Certified bond orders and charges of 5-aminopentadienal in the Pariser–Parr–Pople model

The molecule is C₅H₇NO, with the SMILES NC=CC=CC=O. Its seven heavy atoms, numbered in that order, have one π orbital each, and the six bonds are 1–2–…–7. The Hamiltonian is H = −t Σ hᵢⱼ + Σ εᵢnᵢ + U Σ nᵢ↑nᵢ↓ + Σ Vᵢⱼ(nᵢ − zᵢ)(nⱼ − zⱼ), where hᵢⱼ = Σσ (c†ᵢσ cⱼσ + h.c.) hops along a bond. Here t = 2.4 eV and U = 8 eV. The site energy εᵢ is −8 eV on nitrogen 1, −4 eV on oxygen 7, and 0 elsewhere. The core charge zᵢ is 2 on atom 1, and 1 elsewhere. The geometry is idealized as flat, with bonds of 1.4 Å and 120° angles; 1–2–3–4, 2–3–4–5, 3–4–5–6 and 4–5–6–7 are trans. The last sum has each pair of atoms once. At r Å apart, Vᵢⱼ is the screened form U/(2√(1 + 0.6117r²)) rounded to 0.01 eV, which at the shortest distances gives 2.70 eV at 1.40 Å, 1.87 eV at 2.42 Å and 1.31 eV at 3.70 Å.

Consider the lowest state of this finite lattice model with eight π electrons and total spin S = Sᶻ = 0, or the equal mixture if there are several. We bound its expectation values of 12 local operators X, such as h₆₇, n₁, n₆↑n₆↓ and S₂·S₃. A bond's order is ⟨hᵢⱼ⟩/2.

Bounds are rounded outwards (lower ones down, upper ones up, after a tiny safety margin that can shift even round values). Ratios and percentages come from the printed numbers.

The Hückel levels are −8.720, −5.434, −3.777, −1.734, 0.625, 2.773 and 4.266 eV, so eight free electrons close a shell below a gap of 2.359 eV. Atom by atom, the frontier orbitals are (0.17, −0.45, −0.49, 0.09, 0.56, 0.31, −0.33) at −1.734 eV and (0.15, −0.55, −0.01, 0.56, −0.13, −0.52, 0.27) at 0.625 eV. A Lanczos vector of spin 0 over 1225 determinants shows that the lowest singlet has ⟨H⟩ ≤ −23.9789 eV, against −22.7838 eV for the best determinant found, a correlation energy of 1.1951 eV. So that singlet's ⟨X⟩ lies between the least and greatest values over all moments that obey its ceiling on ⟨H⟩, make ⟨A†B⟩ a positive semidefinite matrix, and have ⟨A†Z⟩ = 0 for Z = Σnᵢ − 8 and the total Sᶻ and S⁺. They are also invariant under spin rotations. A and B run over 1, cᵢσ, nᵢ, nᵢ↑nᵢ↓, cᵢ↑cᵢ↓ and the spins Sᵢ and the families below, together with adjoints, spin-rotated images and i ↔ j.

level | added | moments | ⟨H⟩ ≥ | room under the ceiling | room/correlation energy | seconds for all X
1 | nᵢ↓cᵢ↑ on the 7 atoms | 224 | −25.2153 | 1.2364 | 103% | 2.9
2 | c†c and cc on all 21 pairs (the D, Q and G conditions); Sᶻᵢcⱼ↑ + S⁻ᵢcⱼ↓ on the 6 bonds | 969 | −24.0939 | 0.1150 | 9.6% | 66
3 | nᵢcⱼ↑ on the 6 bonds; c†ⱼ↓cᵢ↑cᵢ↓ on the 6 bonds; Sᶻᵢcₖ↑ + S⁻ᵢcₖ↓ on the 5 pairs i, k two bonds apart | 1728 | −24.0255 | 0.0466 | 3.9% | 170
4 | stationarity conditions, ⟨[H, A†B]⟩ = 0, true of any eigenstate, for A and B of the form cᵢ↑ or nᵢ↓cᵢ↑ | 1791 | −24.0247 | 0.0458 | 3.8% | 190

Each end of each interval on ⟨X⟩ has its own verified certificate.

X | free electrons | level 1 | level 2 | level 3 | level 4 | trial state
h₁₂ | 0.642 | [0.04, 1.63] | [0.56, 1.08] | [0.650, 0.974] | [0.749, 0.884] | 0.804
h₂₃ | 1.524 | [0.33, 1.89] | [1.19, 1.64] | [1.305, 1.587] | [1.348, 1.542] | 1.473
h₃₄ | 1.156 | [0.09, 1.79] | [0.66, 1.24] | [0.759, 1.126] | [0.841, 1.050] | 0.929
h₄₅ | 1.329 | [0.24, 1.88] | [1.15, 1.61] | [1.256, 1.549] | [1.296, 1.501] | 1.427
h₆₇ | 1.097 | [0.57, 1.93] | [1.27, 1.69] | [1.378, 1.637] | [1.437, 1.582] | 1.533
h₆₇ − h₁₂ | 0.455 | [−0.67, 1.60] | [0.30, 1.02] | [0.472, 0.920] | [0.586, 0.808] | 0.729
n₁ | 1.920 | [1.28, 2.00] | [1.69, 1.92] | [1.750, 1.892] | [1.789, 1.856] | 1.834
n₆ | 0.664 | [0.36, 1.34] | [0.64, 0.95] | [0.692, 0.878] | [0.752, 0.820] | 0.778
n₁↑n₁↓ | 0.922 | [0.30, 1.00] | [0.69, 0.92] | [0.755, 0.893] | [0.790, 0.861] | 0.836
n₆↑n₆↓ | 0.110 | [−0.01, 0.43] | [0.041, 0.161] | [0.056, 0.134] | [0.070, 0.118] | 0.091
S₁·S₂ | −0.039 | [−0.53, 0.53] | [−0.138, −0.016] | [−0.105, −0.029] | [−0.092, −0.038] | −0.059
S₂·S₃ | −0.218 | [−0.70, 0.70] | [−0.45, −0.24] | [−0.418, −0.285] | [−0.405, −0.297] | −0.359

Level 2 proves that bond 6–7 has a higher order than 1–2, that the interaction lowers ⟨S₂·S₃⟩ and that atom 6 has a positive π charge. No level proves that the interaction lowers ⟨n₆↑n₆↓⟩, as in the trial state. Subtracting level 4's intervals of h₆₇ and h₁₂ would give [0.553, 0.833], 1.26 times as wide as bounding the difference itself. Stationarity narrows the intervals by 19% for S₂·S₃ up to 63% for n₆.

A worse trial state raises the ceiling. At level 3 the interval for h₁₂ then grows like this:

ceiling raised by | room | interval | width/√room
0 | 0.0466 | [0.650, 0.974] | 1.5
0.05 | 0.0966 | [0.576, 1.044] | 1.5
0.1 | 0.1466 | [0.520, 1.096] | 1.5
0.7 | 0.7466 | [0.129, 1.434] | 1.5

From the first row to the third, the width goes as the room to the power 0.50, near the ½ expected if the least energy at fixed ⟨X⟩ is quadratic in ⟨X⟩.